The best order of 6 unequal ions on a ring

6 classical particles move on a circle of radius 1: 2 of kind A (charge q = 3), 3 of kind B (charge q = 4) and 1 of kind C (charge q = 9). A pair at chord distance r adds qq′/r. Find the order in the ground state, and enclose its energy E₀.

Bounds, including the cost of other orders, are rounded outwards (lower ones down, upper ones up), and the closest rival's energy down and its slack up. Percentages come from the printed bounds.

Clusters first. Each pair is best off diametrically opposite, which gives AA 1 × 4.5, AB 6 × 6, AC 2 × 13.5, BB 3 × 8, BC 3 × 18. So E₀ ≥ 145.5. The sum of a triple's three such pair energies has the minimum (certified as below) AAB 19.019 (×3), AAC 35.587 (×1), ABB 23.051 (×6), ABC 42.503 (×6), BBB 27.713 (×1), BBC 50.162 (×3). Each pair lies in 4 triples, and dividing the total by 4 gives E₀ ≥ 166.04. The 15 clusters of 4, divided by 6, give 182.31. The 6 clusters of 5, divided by 4, give 195.86.

In a fixed cyclic order a pair's angle θ stays between 0 and 2π, and with r = 2 sin(θ/2) its energy has a second derivative of at least (1/8)qq′. Under shifts δ with Σqδ = 0, the pairs' Taylor terms ½ × (1/8)qq′(δ − δ′)² add up to (27/16)Σqδ², as Σq = 27. So trial angles with net torques G (per radian) bound their whole order by E ≥ E_trial − Σ (4/27)G²/q. Take ABBBAC at 0, 52.3, 108.7, 165.1, 217.3, 288.7 degrees. For each later particle, a row gives the distance, the pair energy and the torque on that particle, each calculated from the angles.
A₁ | 0.881, 13.614, 13.864 | 1.625, 7.3838, 2.648 | 1.983, 6.0511, 0.396 | 1.895, 4.7494, −0.801 | 1.166, 23.1628, −16.147
B₂ | 0.945, 16.9294, 15.787 | 1.666, 9.6047, 3.191 | 1.983, 6.0518, 0.398 | 1.763, 20.4243, −5.476
B₃ | 0.945, 16.9294, 15.787 | 1.624, 7.3884, 2.655 | 2, 18, 0
B₄ | 0.88, 13.6382, 13.92 | 1.763, 20.4243, 5.476
A₅ | 1.167, 23.1346, 16.098
particle | G | slack
A₁ | 0.04 | 7.9×10⁻⁵
B₂ | −0.036 | 4.8×10⁻⁵
B₃ | −0.007 | 1.8×10⁻⁶
B₄ | −0.022 | 1.8×10⁻⁵
A₅ | 0.074 | 0.00027
C₆ | −0.049 | 4.0×10⁻⁵
The rows' pair energies sum to 54.9611 + 53.0102 + 42.3178 + 34.0625 + 23.1346. The minimum for ABBBAC is therefore in [207.4857, 207.4862].

trial for ABBBAC | lower | upper | gap/E₀
equal spacing | 194 | 210 | 7.7%
equilibrium rounded to 5° | 206.0 | 207.8 | 0.87%
equilibrium rounded to 1° | 207.443 | 207.493 | 0.024%
equilibrium rounded to 0.1° | 207.48571 | 207.48618 | 0.00023%
Measured from the final upper bound, the cluster bounds leave 30%, 20%, 12% and 5.6%.

The closest rival, ABBABC, taken at 0, 52.2, 108.4, 159.6, 211.4, 288.6, has the torques −0.025, 0.01, 0.031, −0.074, 0.009, 0.049, so it can't go below its energy less its slack, 207.616 − 0.001 = 207.615. Certifying all 6 orders (up to rotation and reflection) at their equilibria, in interval arithmetic, took 0.02 s.
rank | order | spacings, each to the nearest degree | E, at least
1 | ABBBAC | 52, 56, 56, 52, 71, 71 | 207.48611
2 | ABBABC | 52, 56, 51, 52, 77, 71 | 207.616
3 | ABABBC | 52, 51, 51, 57, 77, 71 | 207.639
4 | AABBBC | 47, 51, 56, 57, 78, 71 | 207.642
5 | ABABCB | 51, 51, 52, 77, 77, 52 | 207.751
6 | AABBCB | 46, 51, 57, 78, 77, 52 | 207.804
The first equilibrium's energy is at most 207.48612. So 207.48611 ≤ E₀ ≤ 207.48612, and the ground state is ABBBAC. Any inequivalent order costs at least 0.12 more, about 0.058% of E₀.